Temple's inequality by Wick ordering in two dimensions

(a) A particle in two dimensions has H = −∇² + V with V = x⁴/4 + x²y²/10 + y⁴/4 − xy²/10 + 4x² + y² (ħ²/2m = 1). E₀ is its lowest energy. Enclose E₀ from the mean and variance of H in a Gaussian.
(b) As in (a), with V = x⁴ + x²y²/10 + y⁴/4 − xy²/10 + 4x² + y².
(c) As in (a), with V = 2x⁴ + x²y²/10 + y⁴/4 − xy²/10 + 4x² + y².

Bounds are rounded outwards (lower ones down, upper ones up), and energy variances are rounded up. Gaps and percentages come from the rounded numbers as printed.

(a) The ground state is unchanged by every reversal of coordinates that keeps V; let E₁ be the next such level. With V₀ = 4x² + y²,
  V − V₀ = (1/4)(x² + y²/5 − 1)² + (6/25)(y² − 5x/24 + 5/24)² + (47/96)(x + 1/47)² − 49/188
V₀'s first such excited state is the one that grows as x times its Gaussian, at 2 + 1 + 4 = 7, so E₁ ≥ 7 − 49/188 > 67/10 = ρ. If E₁ ≥ ρ, then (H − E₀)(H − ρ) ≥ 0, so a state of mean energy η < ρ and variance σ² gives Temple's bounds η − σ²/(ρ − η) ≤ E₀ ≤ η.

If a Gaussian φ² gives x the variance α, the Wick powers :x²: = x² − α, :x³: = x³ − 3αx and :x⁴: = x⁴ − 6αx² + 3α² are orthogonal, with ⟨(:xⁿ:)²⟩ = n!αⁿ. Mixed powers are their products. In them, the constant term of Hφ/φ is η and the rest gives σ².

Take φ = e^(−x² − 3y²/4), with variances (1/4, 1/3). Then
  Hφ/φ = x⁴/4 + x²y²/10 + y⁴/4 − xy²/10 − 5y²/4 + 7/2
    = (1/4):x⁴: + (1/10):x²y²: + (1/4):y⁴: − (1/10):xy²: + (49/120):x²: − (29/40):y²: − (1/30):x: + 1031/320
  σ² = (1/4)²(3/32) + (1/10)²(1/36) + (1/4)²(8/27) + (1/10)²(1/18) + (49/120)²(1/8) + (29/40)²(2/9) + (1/30)²(1/4) ≤ 0.164
with 71% of that from :y²:. So η = 1031/320 and E₀ ≥ 1031/320 − 0.164/(67/10 − 1031/320) > 3.1747.

Take φ = e^(−25x²/24 − 5y²/8), with variances (6/25, 2/5). Then
  Hφ/φ = x⁴/4 + x²y²/10 + y⁴/4 − xy²/10 − 49x²/144 − 9y²/16 + 10/3
    = (1/4):x⁴: + (1/10):x²y²: + (1/4):y⁴: − (1/10):xy²: + (43/720):x²: + (123/2000):y²: − (1/25):x: + 5999/1875
  σ² = (1/4)²(31104/390625) + (1/10)²(576/15625) + (1/4)²(384/625) + (1/10)²(48/625) + (43/720)²(72/625) + (123/2000)²(8/25) + (1/25)²(6/25) ≤ 0.0466
with 82% of that from :y⁴:. So η = 5999/1875 and E₀ ≥ 5999/1875 − 0.0466/(67/10 − 5999/1875) > 3.1861.

So 3.1861 ≤ E₀ ≤ 3.1995, a gap of 0.42% of the zero-point energy. Numerically (uncertified) E₀ ≈ 3.19583. On the same scale the lower bounds 3.1747 and 3.1861 miss it by 0.66% and 0.30%, and the upper bounds 3.2219 and 3.1995 by 0.82% and 0.11%.

(b) With V₀ = 49x²/9 + 16y²/9,
  V − V₀ = (x² + y²/20 − 8/9)² + (99/400)(y² − 20x/99 − 1240/891)² + (32/99)(x − 31/144)² − 2497/1944
V₀'s first such excited state is the one that grows as x times its Gaussian, at 7/3 + 4/3 + 14/3 = 25/3, so E₁ ≥ 25/3 − 2497/1944 > 7 = ρ.

Take φ = e^(−5x²/4 − 3y²/4), with variances (1/5, 1/3). Then
  Hφ/φ = x⁴ + x²y²/10 + y⁴/4 − xy²/10 − 9x²/4 − 5y²/4 + 4
    = :x⁴: + (1/10):x²y²: + (1/4):y⁴: − (1/10):xy²: − (61/60):x²: − (73/100):y²: − (1/30):x: + 1003/300
  σ² = (24/625) + (1/10)²(4/225) + (1/4)²(8/27) + (1/10)²(2/45) + (61/60)²(2/25) + (73/100)²(2/9) + (1/30)²(1/5) ≤ 0.259
with 46% of that from :y²:. So η = 1003/300 and E₀ ≥ 1003/300 − 0.259/(7 − 1003/300) > 3.2725.

Take φ = e^(−7x²/6 − 5y²/8), with variances (3/14, 2/5). Then
  Hφ/φ = x⁴ + x²y²/10 + y⁴/4 − xy²/10 − 13x²/9 − 9y²/16 + 43/12
    = :x⁴: + (1/10):x²y²: + (1/4):y⁴: − (1/10):xy²: − (187/1575):x²: + (33/560):y²: − (1/25):x: + 19493/5880
  σ² = (243/4802) + (1/10)²(36/1225) + (1/4)²(384/625) + (1/10)²(12/175) + (187/1575)²(9/98) + (33/560)²(8/25) + (1/25)²(3/14) ≤ 0.0928
with 55% of that from :x⁴:. So η = 19493/5880 and E₀ ≥ 19493/5880 − 0.0928/(7 − 19493/5880) > 3.2899.

So 3.2899 ≤ E₀ ≤ 3.3152, a gap of 0.76% of the zero-point energy. Numerically (uncertified) E₀ ≈ 3.30925. On the same scale the lower bounds 3.2725 and 3.2899 miss it by 1.1% and 0.58%, and the upper bounds 3.3434 and 3.3152 by 1.0% and 0.18%.

(c) With V₀ = 49x²/9 + 16y²/9,
  V − V₀ = 2(x² + y²/40 − 35/72)² + (199/800)(y² − 40x/199 − 875/597)² + (195/398)(x − 35/234)² − 8575/8424
V₀'s first such excited state is the one that grows as x times its Gaussian, at 7/3 + 4/3 + 14/3 = 25/3, so E₁ ≥ 25/3 − 8575/8424 > 73/10 = ρ.

Take φ = e^(−3x²/2 − y²/2), with variances (1/6, 1/2). Then
  Hφ/φ = 2x⁴ + x²y²/10 + y⁴/4 − xy²/10 − 5x² + 4
    = 2:x⁴: + (1/10):x²y²: + (1/4):y⁴: − (1/10):xy²: − (59/20):x²: + (23/30):y²: − (1/20):x: + 847/240
  σ² = 2²(1/54) + (1/10)²(1/36) + (1/4)²(3/2) + (1/10)²(1/12) + (59/20)²(1/18) + (23/30)²(1/2) + (1/20)²(1/6) ≤ 0.947
with 51% of that from :x²:. So η = 847/240 and E₀ ≥ 847/240 − 0.947/(73/10 − 847/240) > 3.278.

Take φ = e^(−4x²/3 − 2y²/3), with variances (3/16, 3/8). Then
  Hφ/φ = 2x⁴ + x²y²/10 + y⁴/4 − xy²/10 − 28x²/9 − 7y²/9 + 4
    = 2:x⁴: + (1/10):x²y²: + (1/4):y⁴: − (1/10):xy²: − (593/720):x²: − (283/1440):y²: − (3/80):x: + 2207/640
  σ² = 2²(243/8192) + (1/10)²(81/4096) + (1/4)²(243/512) + (1/10)²(27/512) + (593/720)²(9/128) + (283/1440)²(9/32) + (3/80)²(3/16) ≤ 0.208
with 57% of that from :x⁴:. So η = 2207/640 and E₀ ≥ 2207/640 − 0.208/(73/10 − 2207/640) > 3.394.

So 3.394 ≤ E₀ ≤ 3.449, a gap of 1.6% of the zero-point energy. Numerically (uncertified) E₀ ≈ 3.4335. On the same scale the lower bounds 3.278 and 3.394 miss it by 4.5% and 1.2%, and the upper bounds 3.530 and 3.449 by 2.8% and 0.45%.